Rotating before bounding: an Ising model with transverse fields on some sites on a tetrahedron

Each site has a spin ½ with Pauli matrices X, Y, Z, and a string is a product of these. Enclose the lowest eigenvalue E₀ of
  (a) H = −Z₁Z₂ − Z₁Z₃ − Z₁Z₄ − Z₂Z₃ − Z₂Z₄ − Z₃Z₄ − 2X₁ − X₂ − 4X₄
  (b) H = −2Z₁Z₂ − 2Z₁Z₃ − 2Z₁Z₄ − 2Z₂Z₃ − 2Z₂Z₄ − 2Z₃Z₄ − 2X₁ − 3X₂

Bounds, including intermediate ones, are rounded outwards (lower ones down, upper ones up). Percentages come from the rounded numbers as printed.

(a) A sum Σ aP of mutually anticommuting strings squares to Σ a², so it is at least −√(Σ a²). Splitting the terms into such groups,
  −2X₁ − Z₁Z₂ ≥ −√(4 + 1) = −√5
  −X₂ − Z₂Z₃ ≥ −√(1 + 1) = −√2
  −4X₄ − Z₁Z₄ ≥ −√(16 + 1) = −√17
  −Z₁Z₃ − Z₂Z₄ − Z₃Z₄ ≥ −3 (term by term)
and E₀ ≥ −3 − √2 − √5 − √17 ≥ −10.7734.

A unitary U = exp(iθG/2) keeps the spectrum but changes this bound, so G and θ can be chosen to improve it. A string P that anticommutes with G becomes U†PU = cP + i·sPG, where c = cos θ and s = sin θ. G = Z₁Y₄ with c = 0.96, s = 0.28 sends
  −Z₁Z₄ → −0.96Z₁Z₄ − 0.28X₄, −Z₂Z₄ → −0.96Z₂Z₄ − 0.28Z₁Z₂X₄, −Z₃Z₄ → −0.96Z₃Z₄ − 0.28Z₁Z₃X₄, −2X₁ → −1.92X₁ − 0.56Y₁Y₄, −4X₄ → −3.84X₄ + 1.12Z₁Z₄
and gives H′ = −Z₁Z₂ − Z₁Z₃ + 0.16Z₁Z₄ − 4.12X₄ − Z₂Z₃ − 0.96Z₂Z₄ − 0.28Z₁Z₂X₄ − 0.96Z₃Z₄ − 0.28Z₁Z₃X₄ − 1.92X₁ − 0.56Y₁Y₄ − X₂.
G = Z₃Y₄ with c = 0.96, s = 0.28 sends
  0.16Z₁Z₄ → 0.1536Z₁Z₄ + 0.0448Z₁Z₃X₄, −4.12X₄ → −3.9552X₄ + 1.1536Z₃Z₄, −0.96Z₂Z₄ → −0.9216Z₂Z₄ − 0.2688Z₂Z₃X₄, −0.28Z₁Z₂X₄ → −0.2688Z₁Z₂X₄ + 0.0784Z₁Z₂Z₃Z₄, −0.96Z₃Z₄ → −0.9216Z₃Z₄ − 0.2688X₄, −0.28Z₁Z₃X₄ → −0.2688Z₁Z₃X₄ + 0.0784Z₁Z₄
and gives H″ = −Z₁Z₂ − Z₁Z₃ + 0.232Z₁Z₄ − 0.224Z₁Z₃X₄ − 4.224X₄ + 0.232Z₃Z₄ − Z₂Z₃ − 0.9216Z₂Z₄ − 0.2688Z₂Z₃X₄ − 0.2688Z₁Z₂X₄ + 0.0784Z₁Z₂Z₃Z₄ − 1.92X₁ − 0.56Y₁Y₄ − X₂.

Grouping again,
  −1.92X₁ − Z₁Z₂ ≥ −2.165
  −X₂ − Z₂Z₃ ≥ −1.415
  −Z₁Z₃ ≥ −1
  −4.224X₄ − 0.9216Z₂Z₄ − 0.56Y₁Y₄ ≥ −4.36
  −0.2688Z₁Z₂X₄ + 0.232Z₁Z₄ ≥ −0.356
  −0.224Z₁Z₃X₄ + 0.0784Z₁Z₂Z₃Z₄ ≥ −0.238
  −0.2688Z₂Z₃X₄ + 0.232Z₃Z₄ ≥ −0.356
so E₀ ≥ −9.89.

For an upper bound, use the original H and take these blocks side by side (unnormalized, with Z = 1 on ↑):
  3|↑↑⟩ + |↓↑⟩ on sites 1 and 3, with ⟨X₁⟩ = 3/5, ⟨Z₁⟩ = ⟨Z₁Z₃⟩ = 4/5, ⟨Z₃⟩ = 1
  6|↑↑⟩ + 3|↑↓⟩ + |↓↑⟩ + |↓↓⟩ on sites 2 and 4, with ⟨X₂⟩ = 18/47, ⟨Z₂⟩ = 43/47, ⟨X₄⟩ = 38/47, ⟨Z₄⟩ = ⟨Z₂Z₄⟩ = 27/47
A term's mean is the product of its parts' means in the blocks. This gives ⟨H⟩ = −(4/5)·(43/47) − 4/5 − (4/5)·(27/47) − 43/47 − 27/47 − 27/47 − 2·(3/5) − 18/47 − 4·(38/47) = −417/47 ≤ −8.8723.

Hence −9.89 ≤ E₀ ≤ −8.8723, a gap of 11% of the trial energy's depth below the spectrum's mean (at 0). Numerically (uncertified) E₀ ≈ −8.9294, so the lower bound has 94% of the slack.

(b) Grouping the terms,
  −2X₁ − 2Z₁Z₂ ≥ −√(4 + 4) = −2√2
  −3X₂ − 2Z₂Z₃ ≥ −√(9 + 4) = −√13
  −2Z₁Z₃ − 2Z₁Z₄ − 2Z₂Z₄ − 2Z₃Z₄ ≥ −8 (term by term)
and E₀ ≥ −8 − 2√2 − √13 ≥ −14.4340.

G = Z₁Y₂ with c = 0.6, s = −0.8 sends
  −2Z₁Z₂ → −1.2Z₁Z₂ + 1.6X₂, −2Z₂Z₃ → −1.2Z₂Z₃ + 1.6Z₁X₂Z₃, −2Z₂Z₄ → −1.2Z₂Z₄ + 1.6Z₁X₂Z₄, −2X₁ → −1.2X₁ + 1.6Y₁Y₂, −3X₂ → −1.8X₂ − 2.4Z₁Z₂
and gives H′ = −3.6Z₁Z₂ − 0.2X₂ − 2Z₁Z₃ − 2Z₁Z₄ − 1.2Z₂Z₃ + 1.6Z₁X₂Z₃ − 1.2Z₂Z₄ + 1.6Z₁X₂Z₄ − 2Z₃Z₄ − 1.2X₁ + 1.6Y₁Y₂.
G = Y₁X₂Z₃ with c = 0.6, s = −0.8 sends
  −2Z₁Z₃ → −1.2Z₁Z₃ + 1.6X₁X₂, −2Z₁Z₄ → −1.2Z₁Z₄ + 1.6X₁X₂Z₃Z₄, −1.2Z₂Z₃ → −0.72Z₂Z₃ − 0.96Y₁Y₂, 1.6Z₁X₂Z₃ → 0.96Z₁X₂Z₃ − 1.28X₁, −1.2Z₂Z₄ → −0.72Z₂Z₄ − 0.96Y₁Y₂Z₃Z₄, 1.6Z₁X₂Z₄ → 0.96Z₁X₂Z₄ − 1.28X₁Z₃Z₄, −1.2X₁ → −0.72X₁ − 0.96Z₁X₂Z₃, 1.6Y₁Y₂ → 0.96Y₁Y₂ − 1.28Z₂Z₃
and gives H″ = −3.6Z₁Z₂ − 0.2X₂ − 1.2Z₁Z₃ + 1.6X₁X₂ − 1.2Z₁Z₄ + 1.6X₁X₂Z₃Z₄ − 2Z₂Z₃ − 2X₁ − 0.72Z₂Z₄ − 0.96Y₁Y₂Z₃Z₄ + 0.96Z₁X₂Z₄ − 1.28X₁Z₃Z₄ − 2Z₃Z₄.
G = Y₁X₂Z₄ with c = 0.6, s = 0.8 sends
  −1.2Z₁Z₃ → −0.72Z₁Z₃ − 0.96X₁X₂Z₃Z₄, 1.6X₁X₂ → 0.96X₁X₂ − 1.28Z₁Z₄, −1.2Z₁Z₄ → −0.72Z₁Z₄ − 0.96X₁X₂, 1.6X₁X₂Z₃Z₄ → 0.96X₁X₂Z₃Z₄ − 1.28Z₁Z₃, −2Z₂Z₃ → −1.2Z₂Z₃ + 1.6Y₁Y₂Z₃Z₄, −2X₁ → −1.2X₁ + 1.6Z₁X₂Z₄, −0.72Z₂Z₄ → −0.432Z₂Z₄ + 0.576Y₁Y₂, −0.96Y₁Y₂Z₃Z₄ → −0.576Y₁Y₂Z₃Z₄ − 0.768Z₂Z₃, 0.96Z₁X₂Z₄ → 0.576Z₁X₂Z₄ + 0.768X₁, −1.28X₁Z₃Z₄ → −0.768X₁Z₃Z₄ + 1.024Z₁X₂Z₃
and gives H‴ = −3.6Z₁Z₂ − 0.2X₂ − 2Z₁Z₃ − 2Z₁Z₄ − 1.968Z₂Z₃ + 1.024Y₁Y₂Z₃Z₄ − 0.432X₁ + 2.176Z₁X₂Z₄ − 0.432Z₂Z₄ + 0.576Y₁Y₂ − 0.768X₁Z₃Z₄ + 1.024Z₁X₂Z₃ − 2Z₃Z₄.

Grouping again,
  −0.432X₁ − 2Z₁Z₃ + 1.024Y₁Y₂Z₃Z₄ ≥ −2.289
  −0.2X₂ − 0.432Z₂Z₄ ≥ −0.477
  −3.6Z₁Z₂ + 2.176Z₁X₂Z₄ − 0.768X₁Z₃Z₄ ≥ −4.277
  0.576Y₁Y₂ − 2Z₁Z₄ ≥ −2.082
  1.024Z₁X₂Z₃ − 1.968Z₂Z₃ ≥ −2.219
  −2Z₃Z₄ ≥ −2
so E₀ ≥ −13.344.

For an upper bound, use the original H and take these blocks side by side:
  6|↑↑⟩ + |↓↑⟩ on sites 1 and 3, with ⟨X₁⟩ = 12/37, ⟨Z₁⟩ = ⟨Z₁Z₃⟩ = 35/37, ⟨Z₃⟩ = 1
  4|↑↑⟩ + |↓↑⟩ on sites 2 and 4, with ⟨X₂⟩ = 8/17, ⟨Z₂⟩ = ⟨Z₂Z₄⟩ = 15/17, ⟨Z₄⟩ = 1
This gives ⟨H⟩ = −2·(35/37)·(15/17) − 2·(35/37) − 2·(35/37) − 2·(15/17) − 2·(15/17) − 2 − 2·(12/37) − 3·(8/17) = −8204/629 ≤ −13.0429.

Hence −13.344 ≤ E₀ ≤ −13.0429, a gap of 2.3% of the trial energy's depth below the spectrum's mean (at 0). Numerically E₀ ≈ −13.0489, so the lower bound has 98% of the slack.